Certified correlations of the spin-(½, 1) Heisenberg dimerized J₁–J₂ chain

Each cell n ∈ ℤ has spins aₙ and bₙ of lengths ½ and 1 (ħ = 1), and

H = Σₙ [aₙ·bₙ + 2 bₙ·aₙ₊₁ + 0.5 (aₙ·aₙ₊₁ + bₙ·bₙ₊₁)].

Bound the mean of O = aₙ·bₙ₊₁, averaged over n, in every ground state, and then other correlations.

Bounds are rounded outwards (lower ones down, upper ones up). Widths come from the printed bounds.

The spectrum of O runs from −1 to 0.5. A matrix-product state of bond dimension χ = 48 has energy at most U = −2.2268 per cell. A ground state of H is a trial state for H + tΣₙO, so if that operator's energy is at least L(t), then t⟨O⟩ ≥ L(t) − U.

For t = 0.5, that operator is the sum of the translates of

K = 0.7 a₂·b₂ + 0.3 a₃·b₃ + 1.7 b₁·a₂ + 0.3 b₂·a₃ + 0.5 a₂·a₃ + 0.3 b₁·b₂ + 0.2 b₂·b₃ + 0.5 a₂·b₃.

The lowest sectors of K begin at −2.380 for total spin 0, −2.386 for 1 and −2.051 for 2. So ⟨O⟩ ≥ (−2.386 + 2.2268)/0.5 ≥ −0.319.

For t = −0.25, take

K = 0.449 a₂·b₂ + 0.551 a₃·b₃ + 1.096 b₁·a₂ + 0.643 b₂·a₃ + 0.261 b₃·a₄ + 0.242 a₂·a₃ + 0.258 a₃·a₄ + 0.237 b₁·b₂ + 0.263 b₂·b₃ − 0.25 a₂·b₃.

The lowest sectors of K begin at −2.2575 for total spin ½, −2.025 for 3/2 and −1.562 for 5/2. So ⟨O⟩ ≤ (−2.258 + 2.2268)/(−0.25) ≤ 0.125.

Averaged over translations, any state's density matrix on the consecutive sites a₁, b₁, a₂, b₂, a₃, b₃, a₄, b₄, a₅ (written a₁…a₅) has equal marginals on its first and last seven spins. Minimizing the energy over all such matrices, at round values of t picked with hindsight from the optimization below, gives:

t | L(t) | ⟨O⟩
−0.5 | −2.266 | ≤ 0.079
−0.2 | −2.2312 | ≤ 0.022
−0.1 | −2.2341 | ≤ 0.073
0.1 | −2.2526 | ≥ −0.258
0.2 | −2.2684 | ≥ −0.208
0.5 | −2.342 | ≥ −0.231

With t optimized for each side, and shown rounded, the interval closes as follows. Each row rests on separate certificates, which are not printed. Widths are fractions of the operator's spectral range.

best cluster tried of each length, by L(0) | L(0) | best t (lower, upper) | ⟨O⟩ | width | time
b₁…b₃ | −2.267 | 0.41, −0.236 | −0.313 to 0.163 | 32% | 0.1 s
b₁…a₄ | −2.25001 | 0.293, −0.2647 | −0.272 to 0.057 | 22% | 0.2 s
a₁…a₄ | −2.25001 | 0.3077, −0.291 | −0.263 to 0.040 | 20% | 0.3 s
a₁…b₄ | −2.25001 | 0.3076, −0.315 | −0.263 to 0.039 | 20% | 0.7 s
a₁…a₅ | −2.242 | 0.255, −0.252 | −0.205 to 0.019 | 15% | 6 s

Without any U, a₁…a₅ allows −1 to 0.5; with U = −1.178 (χ = 1), −0.918 to 0.5; with U = −2.126 (χ = 2), −0.404 to 0.279; with U = −2.2175 (χ = 4), −0.237 to 0.051.

The same method bounds other means. The last two columns, from the density matrix that gives L(0) and from the trial state, are uncertified.

operator | spectral range | proved on a₁…a₅ | width | at L(0) | trial state
aₙ·bₙ | 1.5 | 0.129 to 0.285 | 10% | 0.211 | 0.186
bₙ·aₙ₊₁ | 1.5 | −1 to −0.980 | 1.3% | −0.999 | −0.997
aₙ·aₙ₊₁ | 1 | −0.112 to 0.003 | 12% | −0.053 | −0.052
bₙ·bₙ₊₁ | 3 | −0.957 to −0.739 | 7.3% | −0.854 | −0.787
aₙ·bₙ₊₁ | 1.5 | −0.205 to 0.019 | 15% | −0.091 | −0.050
bₙ·aₙ₊₂ | 1.5 | 0.139 to 0.293 | 10% | 0.218 | 0.209
aₙ·aₙ₊₂ | 1 | −0.027 to 0.078 | 11% | 0.026 | 0.018
bₙ·bₙ₊₂ | 3 | 0.182 to 0.562 | 13% | 0.391 | 0.302
aₙ·bₙ₊₂ | 1.5 | −0.013 to 0.235 | 17% | 0.131 | 0.051

These averages over n have consequences. The term aₙ·bₙ has a positive mean energy, at least 0.129. The spins bₙ and aₙ₊₁ are entangled for at least some n, as −0.98 < −0.5, the limit for separable states. The signs of ⟨aₙ·aₙ₊₁⟩, ⟨aₙ·bₙ₊₁⟩, ⟨aₙ·aₙ₊₂⟩ and ⟨aₙ·bₙ₊₂⟩ stay open.